Two biased qubits with antisymmetric exchange, and one mode with transverse coupling

With Pauli matrices X, Y, Z and an untruncated oscillator a, in units of a's quantum,
H = 0.5(X₁ + Z₁ + X₂ + Z₂) + 0.5(X₁Z₂ − Z₁X₂) + a†a + (0.5X₁ + 0.25X₂)(a + a†).
Bound the ground energy E from below, by sums of squares and by constraints on the ground state's moments.

Bounds are rounded outwards (lower ones down, upper ones up). Gaps and percentages come from the printed numbers, unless stated otherwise.

H is real. A Ritz state with up to 8 quanta gives E ≤ −2.01238135, which is S ≈ 0.280 below the uncoupled level at −1.732. Dropping the square A†A with A = 0.5X₁ + 0.25X₂ + a leaves −0.3125 + 0.5(X₁ + Z₁ + X₂ + Z₂) − 0.25X₁X₂ + 0.5(X₁Z₂ − Z₁X₂), so E ≥ −2.1503, a gap of 0.49 S.

Any other squares A†A may be dropped too, if what remains acts on the qubits alone. Letting A combine a, a† and qubit operators of the same symmetry gives −2.0186, closing 95% of that gap. Further terms in A, the best pair first, with the runners-up in brackets:
X₁X₂a and X₁X₂a†: −2.01313, 99% closed (in their place, the pair with X₁a would reach about −2.01390 and that with Y₁Y₂a −2.01537).
iY₁a and iY₁a†: −2.01252, 99.9% closed (in their place, the pair with Z₁a would reach about −2.01252 and that with iY₁X₂a −2.01252).

Pruned and rounded, such a certificate is H = R + Σ Qᵢⱼvᵢ†vⱼ, with Q positive semidefinite and given by its lower triangle:
v = (X₁, Z₁, X₂, iY₂, iX₁Y₂, X₁Z₂, iY₁X₂, a, a†),
Q = [0.437; −0.176, 0.168; 0.158, −0.031, 0.069; −0.07, 0.044, −0.02, 0.015; −0.133, 0.085, −0.038, 0.027, 0.052; −0.028, 0.026, −0.005, 0.007, 0.013, 0.005; 0.427, −0.271, 0.121, −0.085, −0.162, −0.043, 0.52; 0.396, 0.08, 0.225, −0.023, −0.044, 0.013, 0.141, 0.959; 0.104, −0.08, 0.025, −0.023, −0.044, −0.013, 0.141, 0, 0.041].
Expanding reproduces H's terms with oscillators, here up to adjoints:
X₁a: 0.396 + 0.104 = 0.5
X₂a: 0.225 + 0.025 = 0.25
a†a: 0.959 + 0.041 = 1
Z₁a: 0.08 − 0.08 = 0
iY₂a: 0.023 − 0.023 = 0
iX₁Y₂a: 0.044 − 0.044 = 0
X₁Z₂a: 0.013 − 0.013 = 0
iY₁X₂a: −0.141 + 0.141 = 0
What remains is R = −1.307 + 0.446X₁ + 0.5Z₁ + 0.474X₂ + 0.516Z₂ + 0.212X₁X₂ + 0.424X₁Z₂ + 0.17Y₁Y₂ + 0.416Z₁X₂ + 0.324Z₁Z₂, whose lowest eigenvalue gives E ≥ −2.034. This short version closes 84% of the first gap.

Allowing every A that is linear in the oscillator is the same as minimizing ⟨H⟩ over moments of degree 2 with all ⟨A†A⟩ ≥ 0, and gives −2.0123860. An eigenstate also has ⟨[H, O]⟩ = 0, which that optimum violates. Of the most violated cases, these four gain most, with shares from unrounded bounds:
[H, X₁a²] = −a − 0.5X₁X₂a − 2X₁a² + iY₁a² − iY₁X₂a² has the mean −6.9e-4. Imposed alone, it closes 1.1% of what is left.
[H, Z₁a] = −0.5iY₁ − 0.25Z₁X₂ − iY₁a − Z₁a − iY₁Z₂a − i(Y₁a² + Y₁a†a) has the mean 3.5e-4. Imposed alone, it closes 1.1% of what is left.
[H, Z₁X₂a] = −0.25Z₁ − 0.5iY₁X₂ − i(Y₁X₂a − Z₁Y₂a) − Z₁X₂a − i(Y₁X₂a² + Y₁X₂a†a) has the mean −3.5e-4. Imposed alone, it closes 1.1% of what is left.
[H, X₁X₂a²] = −0.5X₁a − X₂a − i(Y₁a² − Y₂a²) − 2X₁X₂a² + i(X₁Y₂a² + Y₁X₂a²) has the mean 4.5e-4. Imposed alone, it closes under 1% of what is left.
A ground state has ⟨O†[H, O]⟩ ≥ 0 as well, since O cannot lower its energy. One case limits the fourth moment:
O = a²: ⟨X₁a†²a + 0.5X₂a†²a + 2a†²a²⟩ ≤ 0.

In the table O runs over the products whose commutator fits the degree, and ⟨Oᵢ†[H, Oⱼ]⟩ is a positive matrix. A row keeps the bound from a subset of its constraints if that came out higher.
constraints | moments | lower bound | gap/S | time
degree 2: squares | 51 | −2.0123860 | 1.7e-5 | 10 ms
and [H, O] | 51 | −2.01238209 | 2.6e-6 | 20 ms
and O†[H, O] | 51 | −2.01238209* | 2.6e-6 | 50 ms
degree 4: squares alone | 125 | −2.0123860 | 1.7e-5 | 50 ms
and O†[H, O] for O = a² | 125 | −2.01238200 | 2.3e-6 | 40 ms
and [H, O] | 125 | −2.01238150 | 5.4e-7 | 50 ms
and O†[H, O] | 125 | −2.01238137 | 7.1e-8 | 0.2 s
*Proved, but the solver was too inaccurate to tell whether these constraints give more.
Squares of degree 4 alone gain nothing, as their quartic terms cannot cancel. The solver's residuals are bounded with the ground state's ‖aᵏψ‖ ≤ 0.75ᵏ, which follows from taking those powers for O. Maximizing ⟨H⟩ under the last row's constraints gives E ≤ −2.0123813 with no trial state.

With ⟨H⟩ held below the Ritz bound, the sixth row encloses these moments of the equal mixture of ground states:
moment | first row's optimum (uncertified) | proved
⟨X₁⟩ | −0.570 | [−0.5696, −0.5695]
⟨Z₁⟩ | −0.741 | [−0.7411, −0.7410]
⟨X₂⟩ | −0.959 | [−0.9591, −0.9590]
⟨Z₂⟩ | −0.122 | [−0.1220, −0.1219]
⟨X₁Z₂⟩ | −0.122 | [−0.1220, −0.1219]
⟨Z₁X₂⟩ | 0.741 | [0.7410, 0.7411]
⟨X₁a⟩ | −0.425 | [−0.4247, −0.4246]
⟨X₂a⟩ | −0.526 | [−0.5258, −0.5257]
⟨a²⟩ | 0.344 | [0.3437, 0.3438]